44 particles with the Coulomb repulsion 1/r in a periodic 2D cell

44 identical classical particles lie in a periodic cell of area 44, which is a 1 : √2 rectangle. They and their images interact by v(r) = 1/r, in a uniform neutralizing background. Enclose e₀, the least value of the energy per particle e.

Bounds, including those on the frustration, are rounded outwards (lower ones down, upper ones up) after allowing for numerical error, which can move even a round value. Gaps come from the printed bounds.

The edges are 5.578, 7.888, and the wave exp(2πik·x) with indices (n₁ n₂) has k² = q/62.225, where q = 2n₁² + n₂². Take Ewald's split v = s + w with s = erfc(√π r)/r, and let a hat denote the Fourier transform. Then e = b + ½ Σ s(r) + ½ Σ m ŵ(k). The first sum is over a particle's partners and images, averaged over particles, and the second over k ≠ 0, with m = |Σ exp(2πik·x)|²/1936. The constant is b = [−ŝ(0) − w(0)]/2 = −2. Both sums are nonnegative, so e₀ ≥ −2.0001.

A Bravais lattice fits if its reciprocal basis has integer indices with determinant ±44. The best found are:
basis | q | first three r (partners) | ½ Σ s | ½ Σ m ŵ | e, at most
(4 −6) (2 8) | 68, 72 | 1.045 (2), 1.076 (2), 1.105 (2) | 0.019995 | 0.019995 | −1.96001
(1 8) (5 −4) | 66, 66 | 1.03 (4), 1.189 (2), 1.682 (2) | 0.021534 | 0.021534 | −1.95693
(2 7) (6 −1) | 57, 73 | 0.957 (2), 1.083 (2), 1.242 (2) | 0.024812 | 0.024812 | −1.95037
(5 −3) (3 7) | 59, 67 | 0.974 (2), 1.038 (2), 1.317 (2) | 0.02483 | 0.02483 | −1.95034
None of 304 numerical descents beats the first.

Following Delsarte and Yudin, move a function g(x) = Σ g_k cos(2πk·x)/44 from the first sum to the second. Both stay nonnegative if g lies below s summed over images and g_k ≥ −ŵ(k), and the bound rises by [g₀ − g(0)]/2. Linear programs find g, and Taylor bounds on boxes prove the inequality. Gaps are relative to the 0.0400 between b and the upper bound. Unused waves have g_k = 0, so their ½ Σ m ŵ is dropped, which is listed for the best trial on the same scale. The relaxed (dual) optimum can give an unused wave an impossible m ≤ −0.002, and the first with k² < 5.5 is named.
q up to | waves | lower bound | gap | dropped | violated | seconds
19 | 46 | −1.9970 | 92% | 50% | m(3 2) = −0.50 | 0.1
41 | 92 | −1.9845 | 61% | 50% | m(3 5) = −0.69 | 0.2
68 | 154 | −1.9801 | 50% | 29% | m(5 6) = −0.0051 | 0.6
139 | 314 | −1.96063 | 1.6% | under 0.1% | m(0 12) = −0.092 | 0.6 (second of two passes)
209 | 468 | −1.96018 | 0.43% | under 0.1% | m(6 12) = −0.033 | 2.6
313 | 698 | −1.96015 | 0.35% | under 0.1% | m(10 11) = −0.020 | 4.6
So −1.96015 ≤ e₀ ≤ −1.96001.

Some waves of the best certificate, with m averaged over those related by symmetry (uncertified; 0 means zero within the solvers' tolerance):
indices | number | q | k | ŵ | ŵ + g_k | m, relaxed | m, trial
(0 1) | 2 | 1 | 0.127 | 5.92 | 5.96 | 0 | 0
(1 0) | 2 | 2 | 0.179 | 3.64 | 3.67 | 0 | 0
(1 1) | 4 | 3 | 0.220 | 2.65 | 2.68 | 0 | 0
(2 7) | 4 | 57 | 0.957 | 0.0172 | 0.0030 | 0 | 0
(4 5) | 4 | 57 | 0.957 | 0.0172 | 0.0028 | 0 | 0
(5 3) | 4 | 59 | 0.974 | 0.0151 | 0.0015 | 0 | 0
(0 8) | 2 | 64 | 1.014 | 0.0109 | 0.00019 | 0 | 0
(1 8) | 4 | 66 | 1.030 | 0.00955 | 0 | 0.012 | 0
(5 4) | 4 | 66 | 1.030 | 0.00955 | 0 | 0.0063 | 0
(3 7) | 4 | 67 | 1.038 | 0.00896 | 0 | 0.084 | 0
(4 6) | 4 | 68 | 1.045 | 0.00840 | 0 | 0.36 | 0.50
(2 8) | 4 | 72 | 1.076 | 0.00652 | 0 | 0.45 | 0.50
(6 0) | 2 | 72 | 1.076 | 0.00652 | 0 | 0.088 | 0
(6 1) | 4 | 73 | 1.083 | 0.00612 | 0 | 0.13 | 0
(5 5) | 4 | 75 | 1.098 | 0.00540 | 0 | 0.021 | 0
(6 2) | 4 | 76 | 1.105 | 0.00507 | 0 | 0.32 | 0.50
(0 9) | 2 | 81 | 1.141 | 0.00371 | 0 | 0.013 | 0
(4 7) | 4 | 81 | 1.141 | 0.00371 | 0 | 0.081 | 0
(6 3) | 4 | 81 | 1.141 | 0.00371 | 0.00049 | 0 | 0
(3 8) | 4 | 82 | 1.148 | 0.00349 | 6.1×10⁻⁶ | 0 | 0
Over all waves, and from unrounded values, the trial's ½ Σ (ŵ + g_k) m is under 1% of the gap, and its pairs' s − g is the rest.

The infinite triangular crystal has e = −1.960516. This cell provably frustrates it, by between 0.00036 and 0.00051 per particle.